Cutting a C₂₂H₁₆ hydrocarbon with four hexagons into fragments: lower bounds in the Hubbard model

The molecule is C₂₂H₁₆, with the SMILES C(=CC1=CC=CC=C1)C=C1C=CC2=CC=CC3=CC=CC1=C32. Its 22 carbons, numbered in that order, have one π orbital each, and the 25 bonds are 1–2–…–8, 9–10–…–22, 1–9, 3–8, 10–21, 13–22 and 17–22. The Hamiltonian is H = −t Σ hᵢⱼ + U Σ nᵢ↑nᵢ↓, where hᵢⱼ = Σσ (c†ᵢσ cⱼσ + h.c.) hops along a bond. Here t = 1 and U = 6, so energies are in units of t.

We bound E₀, the lowest energy of this finite lattice model with 22 π electrons, using interacting pieces of at most six atoms.

Bounds are rounded outwards (lower ones down, upper ones up). Gaps and percentages come from the printed numbers.

From above, the best determinant found, which breaks spin symmetry with |n↑ − n↓| up to 0.89, gives −8.036 and a matrix-product state of bond dimension 300 gives E₀ ≤ −10.244, with a hopping energy of −19.0. For a lower bound, put xᵢ = nᵢ − 1 and qᵢ = xᵢ²/2. Since Σxᵢ = 0, the on-site terms equal 6Σqᵢ. If H is cut into pieces, E₀ is at least the sum of their lowest eigenvalues, each taken over all electron numbers N and spins S (Anderson's bound).

Start with the stars (an atom and its neighbours). Each term is shared equally among those of the 22 pieces that contain it. Like pieces share a row.

piece | how many | N, S | energy ≥
−(1/2)(h₁₂ + h₂₃) + 2(q₁ + q₂) + (3/2)q₃ | 10 | 3, 1/2 | −0.6500
−(1/2)(h₁₂ + h₁₉) + 2(q₁ + q₂ + q₉) | 6 | 3, 1/2 | −0.6181
−(1/2)(h₂₃ + h₃₄ + h₃₈) + 2(q₂ + q₄ + q₈) + (3/2)q₃ | 1 | 4, 1 | −0.8773
−(1/2)(h₉,₁₀ + h₁₀,₁₁ + h₁₀,₂₁) + 2(q₉ + q₁₁) + (3/2)(q₁₀ + q₂₁) | 3 | 4, 1 | −0.9086
−(1/2)(h₁₀,₂₁ + h₂₀,₂₁ + h₂₁,₂₂) + (3/2)(q₁₀ + q₂₁ + q₂₂) + 2q₂₀ | 1 | 4, 1 | −0.9391
−(1/2)(h₁₃,₂₂ + h₁₇,₂₂ + h₂₁,₂₂) + (3/2)(q₁₃ + q₁₇ + q₂₁ + q₂₂) | 1 | 4, 1 | −0.9691

So E₀ ≥ −10×0.6500 − 6×0.6181 − 0.8773 − 3×0.9086 − 0.9391 − 0.9691 = −15.7199. The pieces' ground states disagree: ⟨h₂₀,₂₁⟩ is 0.88 in {10, 20, 21, 22} but 1.17 in {19, 20, 21} (the symmetry-averaged trial state has 0.79), and ⟨q₂₂⟩ is 0.069 in {10, 20, 21, 22} but 0.152 in {13, 17, 21, 22} (the trial state has 0.081). Moving a little of a term to the piece where it contributes the higher energy raises the sum.

The next table tunes the shares, then adds a free-electron piece that spans the whole graph (its minimum is −Σ|one-electron levels|), and then lets overlapping pieces trade terms Sᵢ·Sⱼ, xᵢxⱼ and longer hops that cancel in the sum. A linking piece is a bond that those rings miss, with its neighbours if that makes at most six.

pieces | how many | atoms in each | equal | tuned | free piece | trades | gap/hopping energy | seconds
bonds | 25 | 2 | −27.03 | −26.91 | −22.66 | −22.66 | 65% | 1.8
stars | 22 | 3–4 | −15.72 | −13.07 | −13.07 | −12.83 | 14% | 3.8
connected triples | 34 | 3 | −17.12 | −14.87 | −14.87 | −14.85 | 24% | 8.5
hexagons with linking pieces | 8 | 4–6 | −13.25 | −12.24 | −12.24 | −12.08 | 9.7% | 11
connected sets of four | 53 | 4 | −16.76 | −12.42 | −12.42 | −12.02 | 9.3% | 38
bonds with all their neighbours | 25 | 4–6 | −15.08 | −11.98 | −11.98 | −11.65 | 7.4% | 38

For the bonds with all their neighbours, the three steps remove 64%, 0% and 7% of the equal shares' gap. The connected sets of four end above the hexagons with linking pieces, although the latter have up to six atoms.

Here is a whole certificate on the hexagons with linking pieces, with the shares from the column “tuned” rounded. A piece's slack is its mean in the trial state less its bound.

piece | copies | N, S | energy ≥ | slack
−0.3h₁₂ − 0.9h₂₃ − 0.6(h₃₄ + h₃₈) − 0.2q₁ + 3.8q₂ + 6.6q₃ + 0.7(q₄ + q₈) | 1 | 5, 1/2 | −1.092 | 0.189
−0.4h₁₂ − 0.3h₁₉ − 0.1h₂₃ + 3.3q₁ + 1.8q₂ − 0.1q₃ + 0.5q₉ | 1 | 3, 1/2 or 5, 1/2 | −0.375 | 0.074
−0.3h₁₂ − 0.5h₁₉ − 0.1h₉,₁₀ + 3.1q₁ + 0.4q₂ + 1.7q₉ − 0.1q₁₀ | 1 | 3, 1/2 or 5, 1/2 | −0.503 | 0.112
−0.2h₁₉ − 0.9h₉,₁₀ − 0.6h₁₀,₁₁ − 0.8h₁₀,₂₁ − 0.2q₁ + 3.8q₉ + 6.3q₁₀ + 0.6q₁₁ + 0.9q₂₁ | 1 | 4, 1 or 6, 1 | −1.244 | 0.307
−0.4(h₃₄ + h₃₈) − (h₄₅ + h₅₆ + h₆₇ + h₇₈) − 0.5q₃ + 5.3(q₄ + q₈) + 6(q₅ + q₆ + q₇) | 1 | 6, 0 | −2.199 | 0.058
−0.4(h₁₀,₁₁ + h₂₁,₂₂) − 0.2h₁₀,₂₁ − (h₁₁,₁₂ + h₁₂,₁₃) − 0.6h₁₃,₂₂ − 0.2q₁₀ + 5.4q₁₁ + 6q₁₂ + 3.1q₁₃ + 1.8q₂₁ + 2.4q₂₂ | 1 | 6, 0 | −1.852 | 0.478
−(h₁₃,₁₄ + h₁₄,₁₅ + h₁₅,₁₆ + h₁₆,₁₇) − 0.4(h₁₃,₂₂ + h₁₇,₂₂) + 2.9q₁₃ + 6(q₁₄ + q₁₅ + q₁₆) + 3q₁₇ + 1.2q₂₂ | 1 | 6, 0 | −2.432 | 0.416
−(h₁₇,₁₈ + h₁₈,₁₉ + h₁₉,₂₀ + h₂₀,₂₁) − 0.6(h₁₇,₂₂ + h₂₁,₂₂) + 3q₁₇ + 6(q₁₈ + q₁₉ + q₂₀) + 3.3q₂₁ + 2.4q₂₂ | 1 | 6, 0 | −2.653 | 0.471

So E₀ ≥ −1.092 − 0.375 − 0.503 − 1.244 − 2.199 − 1.852 − 2.432 − 2.653 = −12.350. The slacks add up to 2.105, which is this certificate's gap up to rounding, and 23% of that lies in the piece on {10, 11, 12, 13, 21, 22}. The best entry in the table of all the cuts gives −11.65 ≤ E₀ ≤ −10.244.